A waveguide of width 4 with two bulges

x | 0 | 1 | 2 | 5 | 7 | 10 | 12 | 16
ceiling | 4 | 6 | 4 | 4 | 5 | 5 | 7 | 4
floor | 0 | 0 | 0 | 0 | 0 | 0 | 0 | 0

Two hard walls run straight between these heights, and level beyond them. Bound the eigenvalues λₙ of −∇² below the continuum.

Bounds are rounded outwards (lower ones down, upper ones up), and all levels with the potential V are rounded down. Gaps and percentages come from the printed numbers.

The continuum's edge is π²/16 = 0.6168503. A cross-section of width w costs at least V = π²/w², so the lowest level of −f″ + Vf is a lower bound. Trial states f(x) times the local transverse ground state instead see W = V + (π²(a² + ab + b²)/3 + (a − b)²/4)/w², where a and b are the floor's and ceiling's slopes. So every level of −f″ + Wf is an upper bound (Born–Huang).

x | w | a, b | Ww²
0 to 1 | 4 to 6 | 0, 2 | 7π²/3 + 1 = 24.03
1 to 2 | 6 to 4 | 0, −2 | 7π²/3 + 1 = 24.03
2 to 5 | 4 | 0, 0 | π² = 9.870
5 to 7 | 4 to 5 | 0, 1/2 | 13π²/12 + 1/16 = 10.75
7 to 10 | 5 | 0, 0 | π² = 9.870
10 to 12 | 5 to 7 | 0, 1 | 4π²/3 + 1/4 = 13.41
12 to 16 | 7 to 4 | 0, −3/4 | 19π²/16 + 9/64 = 11.86

At the energy edge − κ², the solution that decays on the left starts with f′/f = κ. By Sturm, a level lies lower exactly if f has a node or ends with f′/f < −κ. In unit steps, integrate with each step's least V at κ = 0.53, and with its largest W at κ = 0.38. The integration carries unrounded values.

to x | w there | least V | f′/f | largest W | f′/f
1 | 6 | 0.274 | 0.303 | 1.502 | 0.900
2 | 4 | 0.274 | 0.183 | 1.502 | 0.999
3 | 4 | 0.617 | 0.377 | 0.617 | 0.582
4 | 4 | 0.617 | 0.472 | 0.617 | 0.463
5 | 4 | 0.617 | 0.509 | 0.617 | 0.417
6 | 9/2 | 0.487 | 0.440 | 0.672 | 0.434
7 | 5 | 0.395 | 0.348 | 0.531 | 0.345
8 | 5 | 0.395 | 0.302 | 0.395 | 0.196
9 | 5 | 0.395 | 0.278 | 0.395 | 0.097
10 | 5 | 0.395 | 0.264 | 0.395 | 0.015
11 | 6 | 0.274 | 0.158 | 0.536 | 0.077
12 | 7 | 0.201 | 0.015 | 0.372 | −0.025
13 | 25/4 | 0.201 | −0.124 | 0.304 | −0.209
14 | 11/2 | 0.253 | −0.241 | 0.392 | −0.372
15 | 19/4 | 0.326 | −0.330 | 0.526 | −0.503
16 | 4 | 0.437 | −0.341 | 0.741 | −0.476

The first ends above −0.53 with no node, so no level is below 0.3359. The second ends below −0.38, so λ₁ ≤ 0.4725. These and finer steps give these levels, where with V only the first is a bound:

step | levels with V | with W
1 | 0.3412, 0.5110, 0.5684 | 0.4713
1/4 | 0.3625, 0.5380, 0.5947 | 0.4378, 0.5983
1/32 | 0.3695, 0.5462, 0.6032 | 0.4289, 0.5915

Cutting off a lead 1.5 widths down with a Robin wall of coefficient κ leaves a tail that costs at least its threshold minus κ². So λₙ is at least the smaller of that and the cut region's n-th level, which finite elements bound by Lehmann–Goerisch. The same functions, with tails that decay at the rate κ, give upper bounds. Binding is the edge minus the upper bound.

n | κ | lower | upper | binding/edge | gap/binding
1 | 0.4655 | 0.400104 | 0.400105 | 35.1% | 0.00046%
2 | 0.2137 | 0.571140 | 0.571147 | 7.41% | 0.015%

Neumann cuts at x = 0 and 16 leave level 3 at or above 0.6296, so exactly two levels lie below the edge. Of the binding energies of the first two, in steps of 1/32, V gives 114% and 155%, and W gives 87% and 55%. The stepped V also has one spurious level.